Elementary eigenfunctions of Al¹²⁺ beside an antiproton at E = −2

An electron in ℝ³ has H = −½Δ − 13/r_A + 1/r_B in atomic units, with A and B fixed R apart. In ξ = (r_A+r_B)/R and η = (r_B−r_A)/R, some eigenfunctions are an exponential times a polynomial. At which distances does that happen for axial angular momentum 2 and energy −2? Which levels are these, and what bounds follow at other R?

Bounds are rounded outwards (lower ones down, upper ones up). Slacks come from the printed bounds.

Put p = R and ψ = (x+iy)²f(ξ)g(η), with AB along z. Then 2r_Ar_B(H + 2) acts on fg as X + Y, where
X = −(ξ²−1)∂² − 6ξ∂ + p²(ξ²−1) − 12pξ and Y = −(1−η²)∂² + 6η∂ + p²(1−η²) − 14pη,
the last coefficients being R times the charges' sum 12 and difference 14. A solution needs Xf = αf and Yg = −αg. With s = ξ − 1, X acts as follows on the powers of s that multiply e^(−ps):
1 → −6p − 6ps,
s → −6 + (−2p − 6)s − 4ps²,
s² → −16s + (2p − 14)s² − 2ps³,
s³ → −30s² + (6p − 24)s³.
So it keeps polynomials of degree 3. In w = −η − 1, −Y has the same form, and keeps those of degree 4:
1 → −8p − 8pw,
w → −6 + (−4p − 6)w − 6pw²,
w² → −16w − 14w² − 4pw³,
w³ → −30w² + (4p − 24)w³ − 2pw⁴,
w⁴ → −48w³ + (8p − 36)w⁴.

The leading minors of α minus the first tridiagonal matrix are
α + 6p,
α² + 8pα + 6α + 12p²,
α³ + 6pα² + 20α² − 4p²α + 36pα + 84α − 24p³ − 216p²,
α⁴ + 44α³ − 40p²α² + 564α² − 1008p²α + 2016α + 144p⁴ − 5184p².
The leading minors of α minus the second tridiagonal matrix are
α + 8p,
α² + 12pα + 6α + 32p²,
α³ + 12pα² + 20α² + 32p²α + 72pα + 84α − 320p²,
α⁴ + 8pα³ + 44α³ − 16p²α² + 160pα² + 564α² − 128p³α − 1280p²α + 672pα + 2016α − 2560p³ − 7680p²,
α⁵ + 80α⁴ − 80p²α³ + 2148α³ − 4288p²α² + 22320α² + 1024p⁴α − 66048p²α + 72576α + 20480p⁴ − 276480p².
Eliminating α, the two determinants share a root, for p ≠ 0, exactly when 22325625p¹⁰ − 18322200p⁸ − 1267490484p⁶ − 6837382240p⁴ + 5860206144p² + 28700904960 = 0. That has 2 positive roots. The zeros of f on ξ > 1 and of g on |η| < 1 then say which level it is, by Sturm's theorem, and it is named after its united-atom limit.

p ≈ 1.446, R₀ in [1.4461, 1.4462], α ≈ −15.76: f ≈ (ξ+0.65)(ξ+0.03)(ξ−3.53)e^(−pξ) has one node and g ≈ (η+5.00)(η+2.76)(η−0.09)(η−0.67)e^(pη) has 2 nodes, so this is 6gδ.
p ≈ 3.099, R₀ in [3.0991, 3.0992], α ≈ −32.02: f ≈ (ξ+0.82)(ξ+0.49)(ξ−0.02)e^(−pξ) has no node and g ≈ (η+2.06)(η−0.06)(η−0.53)(η−0.83)e^(pη) has 3 nodes, so this is 6hδ.

By the virial theorem the product RE falls along a level as R grows. So (−2)R₀/R is a lower bound at every R < R₀, and an upper bound at every R > R₀. Here it is beside enclosures from long Laguerre and Legendre series with proved tails, the slack being its distance from their nearer end:
level | R | bound | enclosure | slack/(−E)
6gδ | 1.4 | E ≥ −2.066 | [−2.000, −1.999] | 3.3%
6gδ | 1.5 | E ≤ −1.928 | [−2.002, −2.001] | 3.6%
6hδ | 3 | E ≥ −2.067 | [−1.997, −1.996] | 3.5%
6hδ | 3.3 | E ≤ −1.878 | [−2.008, −2.007] | 6.4%